The best shape of cluster for the Kondo lattice model on the breathing kagome lattice at n = 1

Spin-½ electrons move on an infinite two-dimensional lattice with sites A, B and C in each cell. Each site i also has a localized spin ½, labelled i′. Each cell's bonds, with the far end's cell offset in brackets, are of two types:
  α (up triangles): A–B, A–C, B–C, with t = 1
  β (down triangles): B–A(1,0), C–A(0,1), B–C(1,−1), with t = 0.8
Each site has four bonds.

  H = −Σ_bonds t T_ij + Σ_sites J_K S_i·S_i′,

with T_ij = Σ_σ (c†_iσ c_jσ + h.c.), n_i = n_i↑ + n_i↓ and S_i the spin at i. Here J_K = 0.5. There is n = 1 electron per site, and e is the ground-state energy per site.

Which of these clusters of four sites gives the highest lower bound on e? Sites are named by position, so B10 is site B of cell (1,0).
  (a) B00 C00 A01 A10
  (b) A01 B01 A10 C10
  (c) A01 B01 C10 A11
  (d) A00 B00 C00 A01

Bounds are rounded outwards (lower ones down, upper ones up). Gaps come from the printed numbers.

Averaging a ground state over the lattice's symmetries keeps its energy and gives equivalent terms equal means. All sites are equivalent. So if a cluster operator h has the same total coefficient, for each type of term, as one cell of H − μ Σ n_i, then 3e − 3μ = ⟨h⟩, which is at least the lowest level λ of h over all sectors of particle number and Sᶻ. Each bound has its own best μ, and a cluster's means refer to a mixture of the lowest states of h with the right density. A cell has three α bonds and three β bonds, so with the sites numbered as listed, equal weights are:
cluster | bonds | shape | weight of a bond (α, β) | of a site
(a) | α 12, β 14 23 | path | 3, 3/2 | 3/4
(b) | α 12 34, β 24 | path | 3/2, 3 | 3/4
(c) | α 12, β 23 24 34 | triangle, one dangling site | 3, 1 | 3/4
(d) | α 12 13 23, β 34 | triangle, one dangling site | 1, 3 | 3/4

Upper bounds come from trial states. Uncorrelated sites, filled at random so as to minimize just the on-site terms, have energy −0.375. A Fermi sea among frozen local spins (a net spin of 0.05 per site) gives e ≤ −1.5635. Separate strips holding 5/6 of the bonds, in matrix-product states of bond dimension 50, give e ≤ −1.4331. A gap is the distance from a lower bound to −1.5635, relative to the energy −0.375 + 1.5635 = 1.1885 gained over the uncorrelated sites.

Each bound is at its best μ. N lists the particle numbers in one optimal mixture, with uncertified probabilities.
cluster | equal weights | optimized weights | gap | N | seconds
(a) | −2.5895 | −2.5705 | 85% | 4 | 0.1
(b) | −2.5756 | −2.5703 | 85% | 4 | 0.1
(c) | −2.6603 | −2.3012 | 62% | 3 (0.510), 4 (0.086), 5 (0.298), 6 (0.106) | 0.3
(d) | −2.4711 | −2.1179 | 47% | 3 (0.540), 4 (0.027), 5 (0.327), 6 (0.106) | 0.3

Cluster (d) is best either way. Here a cluster with more bonds always gives the better optimized bound. Reweighting helps (c) most, by 0.3591.

The weights of (a), at μ = 0, round to
  h = −3 T_12 − 2.4(T_14 + T_23)/2 + 1.37(S_1·S_1′ + S_2·S_2′)/2 + 0.13(S_3·S_3′ + S_4·S_4′)/2.
With 0, 1, 2, … electrons the lowest levels are about 0.00, −3.74, −6.87, −7.33, −7.711, −7.33, −6.87, −3.74, 0.00. The proved minimum gives e ≥ −7.7113/3 ≥ −2.5705.

The weights of (c), at μ = −0.2, round to
  h = −3 T_12 − 2.33(T_23 + T_24)/2 − 0.07 T_34 + 0.03 S_1·S_1′ + 1.47 S_2·S_2′ + 0.44 n_1 + 0.31 n_2 − 0.15(n_3 + n_4)/2.
The levels are about 0.00, −3.72, −6.285, −6.300, −6.305, −6.310, −6.311, −3.13, 1.20. The proved minimum gives e ≥ [−6.3106 − 0.2 × 3]/3 ≥ −2.3036. A separate certificate, not shown, has less rounded coefficients, and its own minimum over all particle numbers gives −2.3012.

For (d), at μ = −0.09, h is the sum over rows of the coefficient times the average of the operators.
operators | equal share | mean at equal shares (uncertified) | optimized coefficient, rounded
T_ij on α bonds, total −3:
  T_12 | 1/3 | 1.82 | −0.2
  T_13, T_23 | 2/3 | 0.55 | −2.8
S_i·S_i′, total 1.5:
  S_1·S_1′, S_2·S_2′ | 1/2 | −0.09 | 0
  S_3·S_3′ | 1/4 | −0.03 | 1.46
  S_4·S_4′ | 1/4 | −0.03 | 0.04
n_i, total 0.27:
  n_1, n_2 | 1/2 | 0.93 | −0.4
  n_3 | 1/4 | 0.97 | 0.17
  n_4 | 1/4 | 1.17 | 0.5
The terms that leave no choice add −2.4 T_34.
The levels are about 0.00, −3.57, −6.02, −6.082, −6.086, −6.086, −6.086, −3.34, 0.54. The proved minimum gives e ≥ [−6.0860 − 0.09 × 3]/3 ≥ −2.1187. A separate certificate with less rounded coefficients gives −2.1179. Equal weights let ⟨T_12⟩ exceed ⟨T_13⟩ by 1.27, and the optimum brings both to about 0.83.

The gap 0.5544 of (d) splits among the terms of H by the difference of their uncertified means:
term | coefficient per site | mean in the bound | in the best trial state | part of the gap
T_ij on α bonds | −1 | 0.8294 | 0.8990 | −0.070
T_ij on β bonds | −0.8 | 1.5681 | 0.8212 | 0.598
S_i·S_i′ | 0.5 | −0.0680 | −0.0153 | 0.026

Two shapes can share H, each adding its own λ. Pairing (d) with (c) gives −1.8963, and pairing it with (a) or (b) gains nothing at this precision.

Result: −1.8963 ≤ e ≤ −1.5635, a gap of 28%. The lower bound comes from pairing (d) with (c), by a separate certificate that is not shown.

With J_K set to zero, the optimized bounds become (a) −2.5613, (b) −2.5613, (c) −2.2876 and (d) −2.0982, so the lead is unchanged.